From DG towards DQG, one inequality at a time: cyclic Ge₃⁺, (5e, 6o)

The model geometry is C2v, with these bond lengths in Å: Ge1–Ge2, Ge2–Ge3 2.40; Ge1–Ge3 2.65. H is the Coulomb Hamiltonian of 5 electrons in the 6 natural orbitals of a ²B₂ CASSCF/cc-pVDZ solution, with 45 inner orbitals (19 a₁, 5 a₂, 7 b₁, 14 b₂) kept full. This finite model is defined by its integrals in double precision, and its lower bounds say nothing about the continuum.

Orbitals (C2v labels; main atomic weights):
1 (a₁): mixed; Ge2 4s 39%, Ge1/Ge3 4p 35%
2 (b₁): π(Ge–Ge); Ge1/Ge3 4p 59%, Ge2 4p 39%
3 (b₂): σ(Ge1–Ge2, Ge2–Ge3); Ge2 4p 48%, Ge1/Ge3 4p 48%
4 (a₁): σ(Ge1–Ge3); Ge1/Ge3 4p 51%, Ge2 4p 41%
5 (b₁): π*(Ge1–Ge2, Ge2–Ge3); Ge2 4p 59%, Ge1/Ge3 4p 35%
6 (a₂): π*(Ge1–Ge3); Ge1/Ge3 4p 93%

The determinant Φ with occupations |221000⟩ and unpaired spins up lies at −6225.6904 hartree. E is H's lowest doublet eigenvalue, in millihartree (mEh) from there, and −E will be called the correlation energy. Starting from the DG lower bound, how much does each short violated inequality of type Q buy?

Energy bounds are rounded outwards (lower ones down, upper ones up). The gaps and percentages that follow come from the printed numbers.

⟨H⟩ is linear in the one- and two-electron density matrices (the moments), so its minimum under conditions that every state obeys is a lower bound, here certified in interval arithmetic. The minimizing moments are called the optimum. With annihilators a, occupations n = a†a and their total N, ⟨B†B⟩ ≥ 0 for any linear combination B of monomials aa (D), a†a† (Q) or a†a (G). With S_z = S = 1/2, the sum rules are ⟨X(N↑ − 3)⟩ = ⟨X(N↓ − 2)⟩ = ⟨XS₊⟩ = 0 for X = 1 or a†a.

Full CI (51 ²B₂ functions) gives a state Ψ with the leading weights |221000⟩ 0.894, |021200⟩ 0.032, |111110⟩ 0.024, |201002⟩ 0.022, |201020⟩ 0.011, |210101⟩ 0.0049 and occupations 1.895, 1.892, 0.995, 0.102, 0.062, 0.053. Ψ proves E ≤ −54.242 and is numerically exact, so a lower bound's gap to that is its own slack. DG gives E ≥ −62.533, a gap of 15% of the correlation energy, and DQG gives E ≥ −61.551 (13%, in 0.07 s). Each step below finds a few monomials that expose a violation in the last optimum, imposes the condition on all their combinations (a small block of its matrix), and minimizes again. Progress is given as a share of the way from DG to DQG. Moments are uncertified, and those of the DG optimum include the occupations 1.882, 1.858, 0.981, 0.124, 0.084, 0.071.

Step 1. The optimum violates Q on orbitals 1 [mixed], 4 [σ(Ge1–Ge3)] and 5 [π*(Ge1–Ge2, Ge2–Ge3)]. Take B₁ = a†₅↑a†₅↓, B₂ = a†₄↑a†₄↓ and B₃ = a†₁↑a†₁↓.
rounded mean of | Ψ | DG
B₁†B₁ = (1−n₅↑)(1−n₅↓) = 1 − n₅↑ − n₅↓ + n₅↑n₅↓ | 0.956 | 0.953
B₂†B₂ = (1−n₄↑)(1−n₄↓) = 1 − n₄↑ − n₄↓ + n₄↑n₄↓ | 0.934 | 0.923
B₃†B₃ = (1−n₁↑)(1−n₁↓) = 1 − n₁↑ − n₁↓ + n₁↑n₁↓ | 0.039 | 0.042
B₁†B₂ = a₅↓a₅↑a†₄↑a†₄↓ = a†₄↑a†₄↓a₅↓a₅↑ | 0.016 | 0.025
B₁†B₃ = a₅↓a₅↑a†₁↑a†₁↓ = a†₁↑a†₁↓a₅↓a₅↑ | −0.068 | −0.112
B₂†B₃ = a₄↓a₄↑a†₁↑a†₁↓ = a†₁↑a†₁↓a₄↓a₄↑ | −0.176 | −0.195
For B = B₁ + B₂ + 6B₃, the last column gives ⟨B†B⟩ = 0.953 + 0.923 + 36×0.042 + 2×0.025 − 12×0.112 − 12×0.195 = −0.246, against 0.398 in Ψ. Then E ≥ −62.238, up by 0.295, and 30% of the way.

Step 2. The optimum violates Q on orbitals 2 [π(Ge–Ge)], 5 [π*(Ge1–Ge2, Ge2–Ge3)] and 6 [π*(Ge1–Ge3)]. Take B₁ = a†₆↑a†₆↓, B₂ = a†₅↑a†₅↓ and B₃ = a†₂↑a†₂↓.
rounded mean of | Ψ | after step 1
B₁†B₁ = (1−n₆↑)(1−n₆↓) = 1 − n₆↑ − n₆↓ + n₆↑n₆↓ | 0.9703 | 0.9596
B₂†B₂ = (1−n₅↑)(1−n₅↓) = 1 − n₅↑ − n₅↓ + n₅↑n₅↓ | 0.9556 | 0.9530
B₃†B₃ = (1−n₂↑)(1−n₂↓) = 1 − n₂↑ − n₂↓ + n₂↑n₂↓ | 0.0381 | 0.0402
B₁†B₂ = a₆↓a₆↑a†₅↑a†₅↓ = a†₅↑a†₅↓a₆↓a₆↑ | 0.0159 | 0.0204
B₁†B₃ = a₆↓a₆↑a†₂↑a†₂↓ = a†₂↑a†₂↓a₆↓a₆↑ | −0.1448 | −0.1586
B₂†B₃ = a₅↓a₅↑a†₂↑a†₂↓ = a†₂↑a†₂↓a₅↓a₅↑ | −0.1060 | −0.1351
For B = B₁ + B₂ + 6B₃, the last column gives ⟨B†B⟩ = 0.9596 + 0.9530 + 36×0.0402 + 2×0.0204 − 12×0.1586 − 12×0.1351 = −0.1238, against 0.3197 in Ψ. Then E ≥ −62.216, up by 0.022, and 32% of the way.

Step 3. The optimum violates Q on orbitals 1 [mixed] and 4 [σ(Ge1–Ge3)]. For B = a†₁↑a†₄↑, B†B = (1−n₁↑)(1−n₄↑) = 1 − n₁↑ − n₄↑ + n₁↑n₄↑ has the mean 0.0066 in Ψ, but −0.0008 in that optimum. Then E ≥ −62.210, up by 0.006, and 33% of the way.

Step 4. The optimum violates Q on orbitals 1 [mixed], 2 [π(Ge–Ge)], 4 [σ(Ge1–Ge3)] and 5 [π*(Ge1–Ge2, Ge2–Ge3)]. Take B₁ = a†₂↑a†₅↑ and B₂ = a†₁↑a†₄↑.
rounded mean of | Ψ | after step 3
B₁†B₁ = (1−n₂↑)(1−n₅↑) = 1 − n₂↑ − n₅↑ + n₂↑n₅↑ | 0.0280 | 0.0200
B₂†B₂ = (1−n₁↑)(1−n₄↑) = 1 − n₁↑ − n₄↑ + n₁↑n₄↑ | 0.0066 | 0.0000
B₁†B₂ = a₅↑a₂↑a†₁↑a†₄↑ = a†₁↑a†₄↑a₅↑a₂↑ | −0.0048 | −0.0053
In the last column B₂ has a mean square of about zero, which by Cauchy–Schwarz leaves no room for such a cross term. For B = B₁ + 3B₂, ⟨B†B⟩ = 0.0200 + 9×0.0000 − 6×0.0053 = −0.0118, against 0.0586 in Ψ. Then E ≥ −62.174, up by 0.036, and 37% of the way.

Step 5. The optimum violates Q on orbitals 1 [mixed], 2 [π(Ge–Ge)], 3 [σ(Ge1–Ge2, Ge2–Ge3)], 4 [σ(Ge1–Ge3)], 5 [π*(Ge1–Ge2, Ge2–Ge3)] and 6 [π*(Ge1–Ge3)]. Take B₁ = a†₂↑a†₄↑, B₂ = a†₁↑a†₅↑ and B₃ = a†₃↑a†₆↑.
rounded mean of | Ψ | after step 4
B₁†B₁ = (1−n₂↑)(1−n₄↑) = 1 − n₂↑ − n₄↑ + n₂↑n₄↑ | 0.04246 | 0.04845
B₂†B₂ = (1−n₁↑)(1−n₅↑) = 1 − n₁↑ − n₅↑ + n₁↑n₅↑ | 0.04027 | 0.03571
B₃†B₃ = (1−n₃↑)(1−n₆↑) = 1 − n₃↑ − n₆↑ + n₃↑n₆↑ | 0.00443 | 0.00277
B₁†B₂ = a₄↑a₂↑a†₁↑a†₅↑ = a†₁↑a†₅↑a₄↑a₂↑ | −0.02530 | −0.03143
B₁†B₃ = a₄↑a₂↑a†₃↑a†₆↑ = a†₃↑a†₆↑a₄↑a₂↑ | −0.00853 | −0.00928
B₂†B₃ = a₅↑a₁↑a†₃↑a†₆↑ = a†₃↑a†₆↑a₅↑a₁↑ | −0.00017 | 0.00105
For B = 2B₁ + 2B₂ + 5B₃, the last column gives ⟨B†B⟩ = 4×0.04845 + 4×0.03571 + 25×0.00277 − 8×0.03143 − 20×0.00928 + 20×0.00105 = −0.01015, against 0.06527 in Ψ. Then E ≥ −62.172, up by 0.002, and 37% of the way.

At step 5, withdrawing the block of step 1, 2, 3, 4 or 5 would cost 0.261, 0.025, under 0.001, 0.037 or 0.002 mEh. After step 5 the search finds nothing more to add. After step 5, the whole matrix still has an eigenvalue of −0.025 in Q.